Is the CCSD density matrix that of any state? H₂CAlH with Al–C at 3.6 Å, (8e, 9o)

The model geometry is planar C2v, with these bond lengths in Å: Al–C 1.79; C–H1, C–H2 1.09; Al–H3 1.57. Angles: C–Al–H3 180°, H1–C–Al 123°. From there Al–C is set to 3.6 Å, the pieces moving rigidly. H is the Coulomb Hamiltonian of 8 electrons in the 9 natural orbitals of a ¹A₁ CASSCF/cc-pVDZ solution, with 7 inner orbitals (5 a₁, 1 b₁, 1 b₂) kept full. This finite model is defined by its integrals in double precision, and its lower bounds say nothing about the continuum.

Orbitals (C2v labels; main atomic weights; outer means beyond the valence shells):
1 (a₁): σ(C–H); H1/H2 1s 44%, C 2s 37%
2 (b₂): σ(C–H); C 2p 54%, H1/H2 1s 45%
3 (a₁): σ(Al–C); Al 3s 41%, C 2p 26%, Al 3p 17%
4 (a₁): σ*(Al–C); C 2p 34%, Al 3s 33%, C 2s 23%
5 (b₁): π(Al–C); Al 3p 52%, C 2p 41%
6 (b₁): π*(Al–C); C 2p 56%, Al 3p 38%
7 (a₁): σ*(C–H); H1/H2 1s 53%, C 2s 23%
8 (b₂): σ*(C–H); H1/H2 1s 54%, C 2p 45%
9 (b₂): outer C d

The determinant Φ with occupations |222200000⟩ lies at −281.3166 hartree. E is H's lowest singlet eigenvalue, in millihartree (mEh) from there, and −E will be called the correlation energy. Which positivity conditions do the CCSD moments break, and does that take the CCSD energy below E?

Energy bounds are rounded outwards (lower ones down, upper ones up), and the Hartree–Fock, MP2, CCSD and CCSD(T) energies towards E. The bounds' gaps, and the percentages that follow, come from the printed numbers.

⟨H⟩ is linear in the one- and two-electron density matrices (the moments), so its minimum under conditions that every state obeys is a lower bound, here certified in interval arithmetic. The minimizing moments are called the optimum. With annihilators a, occupations n = a†a and their total N, ⟨B†B⟩ ≥ 0 for any linear combination B of monomials aa (D), a†a† (Q) or a†a (G). For aaa (T1) or a†aa (T2), the three-electron terms cancel in ⟨B†B + BB†⟩ ≥ 0. The moments are spin-invariant, and obey the sum rules ⟨X(N − 8)⟩ = ⟨XS_z⟩ = 0 for X = 1 or a†a.

Full CI (1,408 ¹A₁ functions) gives a state Ψ with the leading weights |222200000⟩ 0.877, |221111000⟩ 0.044, |222020000⟩ 0.018, |222002000⟩ 0.014, |220220000⟩ 0.0099, |220202000⟩ 0.0068. Ψ proves E ≤ −87.860 and is numerically exact, so a lower bound's gap to that is its own slack. MP2, CCSD (iterated from the CISD amplitudes) and CCSD(T) are floating-point values for the same H, on the restricted Hartree–Fock solution that Φ relaxes to. Its HOMO–LUMO gap is 0.40 hartree. In mEh from Φ, it lies at −0.148, MP2 at −50.446, CCSD at −87.431 and CCSD(T) at −87.722.

The CCSD moments are symmetrized matrix elements between its left (Λ) and right states. They obey the sum rules and give its energy, but since the two states differ, squares need not be positive. Like the optima, they are uncertified. In this selection, n with no arrow counts both spins, and S is an orbital's spin.
rounded mean of | Ψ | CCSD | DQG+T1+T2 | DQG
n₁ | 1.981 | 1.981 | 1.981 | 1.974
n₂ | 1.977 | 1.978 | 1.977 | 1.974
n₃ | 1.910 | 1.910 | 1.910 | 1.904
n₄ | 1.876 | 1.879 | 1.875 | 1.837
n₅ | 0.110 | 0.109 | 0.111 | 0.146
n₆ | 0.097 | 0.095 | 0.097 | 0.102
n₇ | 0.022 | 0.022 | 0.022 | 0.028
n₈ | 0.021 | 0.021 | 0.022 | 0.027
n₉ | 0.005 | 0.005 | 0.005 | 0.008
a†₅↑a†₅↓a₄↓a₄↑ | −0.131 | −0.130 | −0.133 | −0.181
a†₆↑a†₆↓a₄↓a₄↑ | −0.120 | −0.118 | −0.119 | −0.082
a†₅↑a†₅↓a₃↓a₃↑ | −0.101 | −0.101 | −0.101 | −0.073
S₃·S₄ | −0.036 | −0.037 | −0.036 | −0.042
S₅·S₆ | −0.035 | −0.036 | −0.035 | −0.041

An eigenvalue is the least value of a condition's mean square over B with coefficients of norm 1. For the CCSD moments:
condition | eigenvalue | its operator B
D | −0.00013 | 0.93 a₆↓a₆↑ − 0.23 a₈↓a₈↑ − 0.22 a₇↓a₇↑ + 0.11 a₄↓a₄↑ + …
Q | −0.00026 | 0.96 a†₃↑a†₃↓ − 0.12 a†₃↑a†₄↓ + 0.12 a†₃↓a†₄↑ − 0.10 a†₄↑a†₄↓ + 0.10 a†₅↑a†₅↓ + …
G | −0.00034 | 0.66 a†₃↑a₆↑ + 0.66 a†₃↓a₆↓ − 0.16 a†₄↑a₅↑ − 0.16 a†₄↓a₅↓ + …
T1 | above −10⁻⁵ | –
T2 | −0.0012 | 0.37 n₆↑a₄↑ + 0.35 n₆↓a₄↑ + 0.31 n₅↓a₄↑ + 0.30 n₅↑a₄↑ − 0.25 a†₆↓a₅↓a₃↑ + …

CCSD violates D, for example on orbitals 3 [σ(Al–C)], 4 [σ*(Al–C)], 5 [π(Al–C)] and 6 [π*(Al–C)]. Take B₁ = a₄↑a₃↑ and B₂ = a₆↑a₅↑.
rounded mean of | Ψ | CCSD
B₁†B₁ = n₃↑n₄↑ | 0.895469 | 0.894854
B₂†B₂ = n₅↑n₆↑ | 0.002523 | 0.000075
B₁†B₂ = a†₃↑a†₄↑a₆↑a₅↑ | 0.008772 | 0.008371
In the last column the cross term's size exceeds the Cauchy–Schwarz limit √(0.894854×0.000075) = 0.008192. For B = B₁ − 95B₂, ⟨B†B⟩ = 0.894854 + 9025×0.000075 − 190×0.008371 = −0.018761, against 21.998864 in Ψ.

CCSD violates G, for example on orbitals 3 [σ(Al–C)], 4 [σ*(Al–C)], 5 [π(Al–C)] and 6 [π*(Al–C)]. Take B₁ = a†₅↑a₄↓, B₂ = a†₄↑a₅↓ and B₃ = a†₃↑a₆↓.
rounded mean of | Ψ | CCSD
B₁†B₁ = n₄↓(1−n₅↑) = n₄↓ − n₄↓n₅↑ | 0.916396 | 0.916834
B₂†B₂ = (1−n₄↑)n₅↓ = n₅↓ − n₄↑n₅↓ | 0.033623 | 0.031545
B₃†B₃ = (1−n₃↑)n₆↓ = n₆↓ − n₃↑n₆↓ | 0.022198 | 0.020677
B₁†B₂ = a†₄↓a₅↑a†₄↑a₅↓ = −a†₄↑a†₄↓a₅↓a₅↑ | 0.131477 | 0.129758
B₁†B₃ = a†₄↓a₅↑a†₃↑a₆↓ = −a†₃↑a†₄↓a₆↓a₅↑ | −0.110185 | −0.109225
B₂†B₃ = a†₅↓a₄↑a†₃↑a₆↓ = −a†₃↑a†₅↓a₆↓a₄↑ | −0.024702 | −0.025517
For B = B₁ + 56B₂ + 74B₃, the last column gives ⟨B†B⟩ = 0.916834 + 3136×0.031545 + 5476×0.020677 + 112×0.129758 − 148×0.109225 − 8288×0.025517 = −0.048094, against 21.602240 in Ψ.

The lower bounds L are:
conditions | L | gap over −E | seconds
DQ | −1016.055 | 1056% | 0.1
DQG | −100.026 | 14% | 0.2
DQG+T1 | −92.889 | 5.7% | 0.5
DQG+T1+T2 | −88.005 | 0.17% | 4.0
Each comes with an identity ⟨H⟩ − L = a sum of squares, which holds for any moments that obey the sum rules. Split by condition, the certificates found give, in mEh:
certificate | moments | D | Q | G | T1 | T2 | rounding | ⟨H⟩ − L
DQ | Ψ | 703.665 | 224.529 | – | – | – | 0.001 | 928.195
DQ | CCSD | 704.355 | 224.269 | – | – | – | 0.000 | 928.624
DQG | Ψ | 2.460 | 1.303 | 8.402 | – | – | 0.001 | 12.166
DQG | CCSD | 2.470 | 1.349 | 8.776 | – | – | 0.000 | 12.595
DQG+T1 | Ψ | 0.529 | 0.137 | 1.740 | 2.623 | – | 0.000 | 5.029
DQG+T1 | CCSD | 0.541 | 0.186 | 2.031 | 2.701 | – | −0.001 | 5.458
DQG+T1+T2 | Ψ | 0.006 | 0.006 | 0.021 | 0.002 | 0.107 | 0.003 | 0.145
DQG+T1+T2 | CCSD | 0.016 | 0.016 | 0.062 | 0.002 | 0.478 | 0.000 | 0.574

CCSD is at least 0.429 mEh above E (about 0.49% of −E), although no state has its moments. CCSD(T) is at least 0.138 mEh above E (about 0.16% of −E). MP2 is at least 37.414 mEh above E (about 43% of −E).